Casimir bounds for Cu₁₁ as a polyhedron of 8 triangles, 2 quadrilaterals and 2 pentagons

All 11 sites are Cu²⁺ (s = 1/2). H = Σ J Sᵢ·Sⱼ over 21 bonds (model values, cm⁻¹):
J = 100 on 1–2, 1–7, 1–8, 2–4, 2–7, 4–5, 5–6, 5–7, 6–7, 6–11, 7–8, 7–11, 8–10, 10–11
J = −10 on 2–3, 3–4, 3–5, 4–10, 8–9, 9–10, 9–11
Bound E₀, the lowest of its 2048 energies, by splitting H into solvable pieces.

Bounds are rounded outwards (lower ones down, upper ones up). Gaps, the slack and its shares come from the printed numbers.

If H is a sum of pieces, E₀ is at least the sum of their lowest eigenvalues. S(A) sums the spins on the sites A, so S(A)² = Σ s(s+1) + 2Σ Sᵢ·Sⱼ. Two such spins of sizes a and b, coupled to c (written a ⊗ b → c), have S(A)·S(B) = [c(c+1) − a(a+1) − b(b+1)]/2. Images are under the 4 symmetries generated by (1 6)(2 5)(8 11) and (2 8)(3 9)(4 10)(5 11).

Minimizing each bond, E₀ ≥ −14×100×(1/2)×(1/2 + 1) − 7×10×(1/2)×(1/2) = −1067.5. That would need S₇·S(1,2,5,6,8,11) = −6×0.75 = −4.5, below its minimum −2.

A star is a site with some of its neighbours. A linear program shares the couplings among stars:
  50 S₇·S(1,2,5,6,8,11) ≥ −50×(1/2)×(3 + 1) = −100
  50 S₁·S(2,7,8) ≥ −50×(1/2)×(3/2 + 1) = −62.5; likewise S₆·S(5,7,11)
  50 S₂·S(1,4,7) ≥ −50×(1/2)×(3/2 + 1) = −62.5; likewise S₅·S(4,6,7), S₈·S(1,7,10) and S₁₁·S(6,7,10)
  50 S₄·S(2,5) ≥ −50×(1/2)×(1 + 1) = −50; likewise S₁₀·S(8,11)
  −10 S₂·S₃ ≥ −10×(1/2)×(1/2) = −2.5; likewise S₃·S₅, S₈·S₉ and S₉·S₁₁
  −10 S₃·S₄ ≥ −10×(1/2)×(1/2) = −2.5; likewise S₉·S₁₀
  −10 S₄·S₁₀ ≥ −10×(1/2)×(1/2) = −2.5
Pairs in several pieces get their full J: 2×50 = 100 on 1–2, 1–7, 2–4, 2–7 (and pairs equivalent by symmetry). So E₀ ≥ −100 − 2×62.5 − 4×62.5 − 2×50 − 4×2.5 − 2×2.5 − 2.5 = −592.5. No weights do better: ⟨Sᵢ·Sⱼ⟩ = −0.4375 on 1–2, 1–8, 5–6, 6–11; −0.375 on 1–7, 6–7; 0.25 on 2–3, 3–4, 3–5, 4–10, 8–9, 9–10, 9–11; −0.5 on 2–4, 4–5, 8–10, 10–11; −0.3125 on 2–7, 5–7, 7–8, 7–11 obeys all such inequalities at this energy. But it makes S(1,2,7)² = 2.25 + 2×(−0.4375 − 0.375 − 0.3125) = 0, below its minimum 0.75.

Adding triangles:
  50 S₂·S(1,4,7) ≥ −50×(1/2)×(3/2 + 1) = −62.5; likewise S₅·S(4,6,7), S₈·S(1,7,10) and S₁₁·S(6,7,10)
  25 S(1,2,7)² ≥ 25×(1/2)×(3/2) = 18.75; likewise S(1,7,8)², S(5,6,7)² and S(6,7,11)²
  50 S₄·S(2,5) ≥ −50×(1/2)×(1 + 1) = −50; likewise S₁₀·S(8,11)
  −10 S₂·S₃ ≥ −10×(1/2)×(1/2) = −2.5; likewise S₃·S₅, S₈·S₉ and S₉·S₁₁
  −10 S₃·S₄ ≥ −10×(1/2)×(1/2) = −2.5; likewise S₉·S₁₀
  −10 S₄·S₁₀ ≥ −10×(1/2)×(1/2) = −2.5
Pairs in several pieces get their full J: 2×50 = 100 on 1–2, 1–7, 2–4, 2–7 (and pairs equivalent by symmetry). Subtract the squares' s(s+1) terms, 300×0.75 = 225. So E₀ ≥ −4×62.5 + 4×18.75 − 2×50 − 4×2.5 − 2×2.5 − 2.5 − 225 = −517.5. Bicliques such as S(2,5)·S(3,4,7) gain nothing.

S(A)², S(B)² and S(A)·S(B) commute, so mixed pieces are solvable too, bonded or not:
  6.6 S(1,7)·S(2,5,8) + 8.2 S(1,7)² is least at 1 ⊗ 3/2 → 1/2: 6.6×(−2.5) + 8.2×2 = −0.1 [4 images]
  −6.6 S(1,7)·S(4,5,10) + 1.6 S(1,7)² + 2.2 S(4,5,10)² is least at 1 ⊗ 3/2 → 5/2: −6.6×1.5 + 1.6×2 + 2.2×3.75 = 1.55 [4 images]
  −4.4 S₄·S(1,7,8,10) + 1.1 S(1,7,8,10)² is least at 1/2 ⊗ 1 → 3/2: −4.4×0.5 + 1.1×2 = 0 [4 images]
  84.6 S₂·S(1,4,7) + 14.1 S(1,4,7)² is least at 1/2 ⊗ 3/2 → 1: 84.6×(−1.25) + 14.1×3.75 = −52.875 [4 images]
  −10 S₃·S(2,4,5) + 4.4 S(2,4,5)² is least at 1/2 ⊗ 1/2 → 1: −10×0.25 + 4.4×0.75 = 0.8 [2 images]
  −12.8 S₁·S₄ ≥ −12.8×(1/2)×(1/2) = −3.2; likewise S₁·S₁₀, S₄·S₆ and S₆·S₁₀
  −8.8 S₂·S₅ ≥ −8.8×(1/2)×(1/2) = −2.2; likewise S₈·S₁₁
  −25.6 S₄·S₇ ≥ −25.6×(1/2)×(1/2) = −6.4; likewise S₇·S₁₀
  −10 S₄·S₁₀ ≥ −10×(1/2)×(1/2) = −2.5
Pairs in several pieces get their full J: 84.6 + 2×6.6 + 2.2 = 100 on 1–2; 28.2 + 2.2 − 4.4 − 2×6.6 − 12.8 = 0 on 1–4; 6.6 − 6.6 = 0 on 1–5; 2×28.2 + 2×16.4 + 2×3.2 + 2×2.2 = 100 on 1–7; 84.6 + 8.8 + 4.4 + 2.2 = 100 on 2–4; 8.8 − 8.8 = 0 on 2–5; 84.6 + 3×6.6 + 2.2 − 6.6 = 100 on 2–7; 4.4 − 4.4 = 0 on 2–10; 2×28.2 + 2×2.2 − 2×4.4 − 4×6.6 − 25.6 = 0 on 4–7; 4×4.4 − 4×4.4 − 10 = −10 on 4–10 (and pairs equivalent by symmetry). Subtract the squares' s(s+1) terms, 318×0.75 = 238.5. So E₀ ≥ −4×0.1 + 4×1.55 − 4×52.875 + 2×0.8 − 4×3.2 − 2×2.2 − 2×6.4 − 2.5 − 238.5 = −475.1.

Any state's mean energy bounds E₀ from above. A collinear state with 2, 3, 5, 8, 9, 11 down frustrates 1–7, 3–4, 6–7, 9–10 and gives −12×25 − 5×2.5 + 2×2.5 + 2×25 = −257.5. In a coupled state Sᵢ acts as gᵢS(A) (projection theorem), with g = 1 at first. Joining A to B adds the energy K times the product S(A)·S(B), where K = Σ J gᵢgⱼ over the bonds between them:
  Align S(2,8) to 1: g = 1/2.
  Align S(3,9) to 1: g = 1/2.
  Align S(6,7,10) to 3/2: g = 1/3, inner bonds 100×0.25 = 25.
  S(6,7,10) with S₁₁, 3/2 ⊗ 1/2 → 1: product (2 − 3.75 − 0.75)/2 = −1.25, K = 3×100×(1/3) = 100, energy −125; g scales by (3.75 − 1.25)/2 = 5/4 and −1/4.
  S₄ with S(6,7,10,11), 1/2 ⊗ 1 → 3/2: product (3.75 − 0.75 − 2)/2 = 0.5, K = −10×(5/12) = −25/6, energy −25/12; g scales by (0.75 + 0.5)/3.75 = 1/3 and 2/3.
  S(4,6,7,10,11) with S₅, 3/2 ⊗ 1/2 → 1: product (2 − 3.75 − 0.75)/2 = −1.25, K = 100×(1/3) + 2×100×(5/18) = 800/9, energy −1000/9; g scales by (3.75 − 1.25)/2 = 5/4 and −1/4.
  S₁ with S(4,5,6,7,10,11), 1/2 ⊗ 1 → 3/2: product (3.75 − 0.75 − 2)/2 = 0.5, K = 100×(25/72) = 625/18, energy 625/36; g scales by (0.75 + 0.5)/3.75 = 1/3 and 2/3.
  S(1,4,5,6,7,10,11) with S(2,8), 3/2 ⊗ 1 → 1/2: product (0.75 − 3.75 − 2)/2 = −2.5, K = 2×100×(1/3)×(1/2) + 100×(5/18)×(1/2) + 3×100×(25/108)×(1/2) = 1475/18, energy −7375/36; g scales by (3.75 − 2.5)/0.75 = 5/3 and −2/3.
  S(1,2,4…8,10,11) with S(3,9), 1/2 ⊗ 1 → 1/2: product (0.75 − 0.75 − 2)/2 = −1, K = −2×10×(−1/3)×(1/2) − 10×(25/54)×(1/2) − 10×(−5/18)×(1/2) − 10×(125/324)×(1/2) − 10×(−25/108)×(1/2) = 265/162, energy −265/162.
So E₀ ≤ 25 − 125 − 25/12 − 1000/9 + 625/36 − 7375/36 − 265/162 < −402.33, with S = 1/2.

method | certified E₀ | relative gap to −436.40
21 bonds | ≥ −1067.50 | 145%
+ 139 stars | ≥ −592.50 | 36%
+ 8 triangles | ≥ −517.50 | 19%
+ 10 bicliques | ≥ −517.50 | 19%
27 pieces as above | ≥ −475.10 | 8.9%
best mixed pieces found on pairs, ≤ 6 connected sites, stars or bicliques (<0.1 s) | ≥ −471.44 | 8.0%
SDP, ⟨O†O⟩ ≥ 0 for O linear in the spins (20 moments, <0.1 s) | ≥ −772.51 | 77%
SDP, O quadratic (296 moments, 0.2 s) | ≥ −441.09 | 1.1%
collinear | ≤ −257.50 | 41%
coupled | ≤ −402.33 | 7.8%
diagonalization (blocks ≤ 165, <0.1 s) | −436.41 to −436.40 | 0

Uncertified ⟨Sᵢ·Sⱼ⟩, averaged over images, in the ground state (coupled state in brackets): −0.403 (−0.399) on 1–2, 0.180 (0.212) on 1–7, 0.135 (0.147) on 2–3, −0.423 (−0.367) on 2–4, −0.347 (−0.336) on 2–7, −0.203 (−0.212) on 3–4, 0.159 (0.208) on 4–10. The last split's slack, −436.4 + 475.1 = 38.7, divides among its pieces by how far their means in that state (from unrounded correlations) exceed their minima:
piece | mean | minimum | share with images
−6.6 S(1,7)·S(4,5,10) + 1.6 S(1,7)² + 2.2 S(4,5,10)² | 3.87 | 1.55 | 24%
6.6 S(1,7)·S(2,5,8) + 8.2 S(1,7)² | 2.16 | −0.1 | 23%
84.6 S₂·S(1,4,7) + 14.1 S(1,4,7)² | −51.14 | −52.875 | 18%
−10 S₃·S(2,4,5) + 4.4 S(2,4,5)² | 3.45 | 0.8 | 14%
−12.8 S₁·S₄ | −2.48 | −3.2 | 7%
−25.6 S₄·S₇ | −5.35 | −6.4 | 5%
−4.4 S₄·S(1,7,8,10) + 1.1 S(1,7,8,10)² | 0.30 | 0 | 3%
−8.8 S₂·S₅ | −1.68 | −2.2 | 3%
−10 S₄·S₁₀ | −1.59 | −2.5 | 2%
Rounding makes the shares total 99%.

Diagonalization finds S = 1/2 for the ground state. It puts other total spins, led by 3/2, above −435.40, so at least 1 cm⁻¹ higher.